Ground-state bootstrap of a Kerr oscillator with one-photon driving

A bosonic mode a has, with no cut-off on the number of quanta,
  H = 0.25a†³a³ − 0.5a†²a² − 3a†a + 3(a† + a) + 0.25(a†³a + a†a³).
Bound its lowest eigenvalue E₀ on both sides.

Bounds, including derived ones, are rounded outwards (lower ones down, upper ones up). Widths and growth factors come from the printed numbers, and keep two significant digits.

Means are taken in a ground state, averaged over complex conjugation, so they are real. The equation of motion is
  [a, H] = 0.75a†²a³ + 0.75a†²a − a†a² + 0.25a³ − 3a + 3
For y(m, n) = ⟨a†ᵐaⁿ⟩, stationarity is the recursion
  0.75(m − n) y(m + 2, n + 2) + 0.25(m − 3n) y(m + 2, n) + 0.25(m − n)(3m + 3n − 7) y(m + 1, n + 1) + 0.25(3m − n) y(m, n + 2) − 0.75n(n − 1) y(m + 1, n − 1) + 0.25(m − n)(m² + mn + n² − 5m − 5n − 8) y(m, n) + 0.75m(m − 1) y(m − 1, n + 1) − 3n y(m, n − 1) + 3m y(m − 1, n) − 0.25n(n − 2)(n − 1) y(m, n − 2) + 0.25m(m − 2)(m − 1) y(m − 2, n) = 0
Some of its first cases, as ⟨[O, H]⟩ = 0, are
  O = a: 0.75⟨a†²a³⟩ + 0.25⟨a³⟩ − 0.25⟨a†a²⟩ − 3⟨a⟩ + 3 = 0
  O = a²: 1.5⟨a†²a⁴⟩ + 0.5⟨a⁴⟩ − 0.5⟨a†a³⟩ + 1.5⟨a†²a²⟩ − 7⟨a²⟩ + 1.5⟨a†a⟩ + 6⟨a⟩ = 0
  O = a†a²: 0.75⟨a†³a⁴⟩ − 0.25⟨a†a⁴⟩ + 1.75⟨a†²a³⟩ − 2.5⟨a†a²⟩ − 3⟨a²⟩ + 6⟨a†a⟩ = 0
  O = a³: 2.25⟨a†²a⁵⟩ + 0.75⟨a⁵⟩ + 1.5⟨a†a⁴⟩ + 2.25⟨a†²a³⟩ − 10.5⟨a³⟩ + 4.5⟨a†a²⟩ + 9⟨a²⟩ + 1.5⟨a⟩ = 0
No operator lowers the ground energy, so ⟨O†[H, O]⟩ ≥ 0:
  O = a: −0.75⟨a†³a³⟩ − ⟨a†a³⟩ + ⟨a†²a²⟩ + 3⟨a†a⟩ − 3⟨a⟩ ≥ 0
  O = a†: 0.75⟨a†³a³⟩ + ⟨a†a³⟩ + 1.25⟨a†²a²⟩ + 1.5⟨a²⟩ − 5⟨a†a⟩ + 3⟨a⟩ − 3 ≥ 0
  O = a†a: −⟨a†a³⟩ − 3⟨a⟩ ≥ 0
  O = a²: −1.5⟨a†⁴a⁴⟩ − 2⟨a†²a⁴⟩ + 0.5⟨a†³a³⟩ − 1.5⟨a†a³⟩ + 7⟨a†²a²⟩ − 6⟨a†a²⟩ ≥ 0
  O = a†²: 1.5⟨a†⁴a⁴⟩ + 2⟨a†²a⁴⟩ + 11.5⟨a†³a³⟩ + 11.5⟨a†a³⟩ + 8⟨a†²a²⟩ + 6⟨a†a²⟩ + 12⟨a²⟩ − 31⟨a†a⟩ + 12⟨a⟩ − 14 ≥ 0

For a short certificate, H equals −21 + v†Gv, where the positive pivots of G's Gaussian elimination show that it is a sum of squares:
  v = (a†a², a†a, a, a†, 1), G = [0.25, 0, −0.6555, 0.25, 0.575; 0, 0.561, −0.33, −0.245, −3.18; −0.6555, −0.33, 2.205, −0.25, 0.85; 0.25, −0.245, −0.25, 0.594, 2.395; 0.575, −3.18, 0.85, 2.395, 20.406], pivots ≈ 0.25, 0.56, 0.29, 0.0032, 0.24
So E₀ ≥ −21.

By themselves, squares O†O with O above degree 3 add nothing, since their leading terms can't cancel. They count in the rows that impose both ⟨O†O⟩ ≥ 0 and ⟨O†[H, O]⟩ ≥ 0. The table has the least and greatest ⟨H⟩ that the constraints allow, for all O up to a degree, from exactly checked semidefinite duals. The width between them is relative to 5.04, the best upper bound's gain over the best coherent state, whose energy is about −14.604.

constraints | free moments | lower | upper | width | seconds
squares only | 15 | −19.662 | none | — | 0.01
both, degree 3 | 17 | −19.660 | −16.65 | 0.60 | 0.04
both, degree 4 | 22 | −19.6461 | −19.23 | 0.083 | 0.07
both, degree 5 | 27 | −19.64540 | −19.6437 | 3.4×10⁻⁴ | 0.2
both, degree 6 | 32 | −19.64495339 | −19.64495338 | 2.0×10⁻⁹ | 0.4

A trial state with 70 oscillator states gives E₀ ≤ −19.64495338. With constraints left out at degree 5, each bound's distance from the opposite end of the best interval, [−19.64495339, −19.64495338], grows by the factor in brackets:

restriction | lower | upper
O above degree 3 only annihilates | −19.6506 (×13) | −17.54 (×1700)
O above degree 3 has at most one creation operator | −19.6481 (×7.0) | −18.76 (×710)
⟨O†[H, O]⟩ ≥ 0 only to degree 4, stationarity kept | −19.64545 (×1.1) | −19.54 (×84)
⟨O†O⟩ only to degree 4 | −19.64548 (×1.2) | −19.634 (×8.7)

With ⟨H⟩ at most the trial state's energy, the constraints bound other means, beside uncertified values.

mean of | certified at degree 5 | an optimum with squares only
a†a | [4.1869, 4.1881] | 4.19
a†²a² | [14.0400, 14.0488] | 14.05
a† + a | [−2.5785, −2.5771] | −2.57
a†² + a² | [−0.6536, −0.6509] | −0.64

The best coherent state, rounded to a = −0.9 − 1.7i, gives E₀ ≤ −14.529. On the Fock states |3⟩, |4⟩, |5⟩, |6⟩, |7⟩,
  H = [−10.5, 6, 1.5√5, 0, 0; 6, −12, 3√5, √30, 0; 1.5√5, 3√5, −10, 3√6, 1.25√42; 0, √30, 3√6, −3, 3√7; 0, 0, 1.25√42, 3√7, 10.5],
and the vector (−0.44, 1, −0.59, −0.17, 0.2) gives E₀ ≤ −19.54. The ratio ⟨a†²a²⟩/⟨a†a⟩² is in [0.8004, 0.8015], so the number distribution is narrower than Poisson's.